A one-dimensional cluster A₃BC with contact forces

The real line holds three bosons A of mass 3, one particle B of mass 1 and a fixed centre C. H = Σpᵢ²/2mᵢ + Σgᵢⱼδ(xᵢ − xⱼ) over ten pairs (ħ = 1), where g(AA) = 2, g(AB) = −2, g(AC) = −2 and g(BC) = −1. Is A₃BC stable, and where is the bottom E of its spectrum?

Decimal bounds, including those on the margin of stability, are rounded outwards (lower ones down, upper ones up). Percentages come from the printed bounds.

A pair of reduced mass μ has the cusp exp(−κ|x|), with κ = −μg: κ(AA) = −2 × 3/2 = −3, κ(AB) = 2 × 3/4 = 3/2, κ(AC) = 2 × 3 = 6 and κ(BC) = 1 × 1 = 1. So AB is bound at −½ × 3/2 × 2 = −3/2, AC is bound at −½ × 6 × 2 = −6 and BC is bound at −½ × 1 × 1 = −1/2.

Share each particle's kinetic energy equally among its attractive pairs (two for A, four for B), which then have reduced masses μ(AB) = 12/5, μ(AC) = 6 and μ(BC) = 4. Dropping the AA repulsion leaves E ≥ −Σμg²/2 = −262/5 = −52.4000.

Barta: E is at least the least Hψ/ψ of any positive ψ. The product ψ of the ten cusps cancels every δ, and decays in each gap at the rate a = Σκ of the pairs spanning it. With vᵢ = −∂ᵢ ln ψ/mᵢ, the ten orderings up to reflection have
ordering | a | v | Hψ/ψ = −Σ½mv² | probability, rounded to sum to 1
AAABC | 3/2, 9, 45/2, 19 | −1/2, −5/2, −9/2, 7/2, 0 | −185/4 | 0.0043
AAACB | 3/2, 9, 45/2, 11/2 | −1/2, −5/2, −9/2, 0, 11/2 | −221/4 | 0.0147
AABAC | 3/2, 9, 17/2, 19 | −1/2, −5/2, 1/2, −7/2, 0 | −113/4 | 0.0113
AABCA | 3/2, 9, 17/2, 3/2 | −1/2, −5/2, 1/2, 0, 1/2 | −41/4 | 0.1427
AACAB | 3/2, 9, 4, 11/2 | −1/2, −5/2, 0, −1/2, 11/2 | −101/4 | 0.0827
AACBA | 3/2, 9, 4, 3/2 | −1/2, −5/2, 0, 5/2, 1/2 | −53/4 | 0.3033
ABAAC | 3/2, 4, 17/2, 19 | −1/2, −5/2, −3/2, −7/2, 0 | −101/4 | 0.0254
ABACA | 3/2, 4, 17/2, 3/2 | −1/2, −5/2, −3/2, 0, 1/2 | −29/4 | 0.3211
ACAAB | 3/2, 17/2, 4, 11/2 | −1/2, 0, 3/2, −1/2, 11/2 | −77/4 | 0.0876
BAAAC | 11/2, 4, 17/2, 19 | −11/2, 1/2, −3/2, −7/2, 0 | −149/4 | 0.0069
The least value, in AAACB, proves E ≥ −221/4 = −55.2500. The probabilities go as 1/Πa, and averaging with their unrounded values gives E ≤ −75833/5491 ≤ −13.8104.

The v need not be a gradient. Squaring ∂ᵢ + mᵢvᵢ proves E ≥ −max Σ½mv² whenever the separation speeds of two neighbours, before and after their exchange, add up to at least −2g: −4 for AA, 4 for AB, 4 for AC and 2 for BC. The centre C keeps v = 0. The optimum rounds to this, with v reversed and negated in mirror images.
ordering | v | Σ½mv²
AAABC | 0, −1.28, −3.28, 1.01, 0 | 19.10525
AAACB | 0, −0.96, −2.96, 0, 3.01 | 19.05485
AABAC | −0.75, −2.75, −1.63, −1.92, 0 | 19.04555
AABCA | −0.77, −2.77, −0.52, 0, 2.08 | 19.0235
AACAB | −0.21, −2.21, 0, 1.04, 4.48 | 19.0499
AACBA | −0.7, −2.7, 0, 1.48, 2.04 | 19.0076
ABAAC | −2.22, −3.03, −0.15, −2.15, 0 | 18.95055
ABACA | −2.14, −3.05, −1.3, 0, 1.85 | 19.1894
ACAAB | −1.43, 0, 1.79, −0.21, 4.7 | 18.98465
BAAAC | −3.61, 1.2, −0.57, −2.57, 0 | 19.07075
In AACAB, for instance, AA has 2 × (−2) = −4, AC has 2.21 + 1.79 = 4 with ACAAB, CA has 1.04 + 2.96 = 4 with AAACB and AB has 3.44 + 0.56 = 4 with AACBA. Hence E ≥ −19.1894.

For an upper bound, let the rate in a gap depend freely on the two groups that it separates: a = 3.6 for A–A₂BC, 4.5 for B–A₃C, 18.1 for C–A₃B, 10.4 for A₂–ABC, 5.9 for AB–A₂C, 10.5 for AC–A₂B and 20 for BC–A₃.
ordering | probability | v | Σ½mv² | contacts Σga
AAABC | 0.0120 | −1.2, −34/15, −3.2, 1.9, 0 | 27.03 | 7.2 + 20.8 − 40 − 18.1 = −30.1
AAACB | 0.0481 | −1.2, −34/15, −3.2, 0, 4.5 | 35.35 | 7.2 + 20.8 − 40 − 4.5 = −16.5
AABAC | 0.0228 | −1.2, −34/15, −0.1, −38/15, 0 | 19.50 | 7.2 − 20.8 − 21 − 36.2 = −70.8
AABCA | 0.1145 | −1.2, −34/15, −0.1, 0, 1.2 | 12.03 | 7.2 − 20.8 − 10.5 − 7.2 = −31.3
AACAB | 0.1631 | −1.2, −34/15, 0, 7/15, 4.5 | 20.32 | 7.2 − 20.8 − 11.8 − 9 = −34.4
AACBA | 0.2038 | −1.2, −34/15, 0, 2.3, 1.2 | 14.67 | 7.2 − 20.8 − 5.9 − 7.2 = −26.7
ABAAC | 0.0402 | −1.2, −2.3, −23/15, −38/15, 0 | 17.96 | −7.2 − 11.8 + 21 − 36.2 = −34.2
ABACA | 0.2019 | −1.2, −2.3, −23/15, 0, 1.2 | 10.49 | −7.2 − 11.8 − 21 − 7.2 = −47.2
ACAAB | 0.1615 | −1.2, 0, 23/15, 7/15, 4.5 | 16.14 | −7.2 − 21 + 11.8 − 9 = −25.4
BAAAC | 0.0321 | −4.5, −7/15, −23/15, −38/15, 0 | 23.61 | −9 + 11.8 + 21 − 36.2 = −12.4
The unrounded entries give E ≤ −16.4532, and sums of 3, 8 and 24 such functions, with identical particles told apart and then symmetrized, give −16.8367, −16.9805 and −17.0668 (4.0 s).

Against E ≤ −17.0668, relative gaps are 207% for shared kinetic energy, 224% for Barta and 12% for the unrounded v, whose bound is −19.0467 (30 ms). Dropping the AA repulsion lowers that to −31.496. Uncertified, the optimum's multipliers (and the trial state) give probability 0.197 (0.182) to AACAB, 0.111 (0.182) to ABACA and 0.145 (0.181) to AACBA, the trial state's three likeliest orderings, while ⟨δ⟩ is 0.78 (1.37) for AA, 2.44 (2.25) for AB, 4.19 (4.34) for AC and 2.97 (2.87) for BC.

The same bound on the fragments gives thresholds of at least −15.3742 for A + A₂BC, at least −9.8334 for AB + A₂C, at least −9.6298 for A₂ + ABC, at least −9.5016 for B + A₃C, at least −9.2750 for AC + A₂B, at least −4.7408 for C + A₃B and −1/2 for BC + A₃. So A₃BC is stable, by at least 1.6926, or about 9.9% of |E|.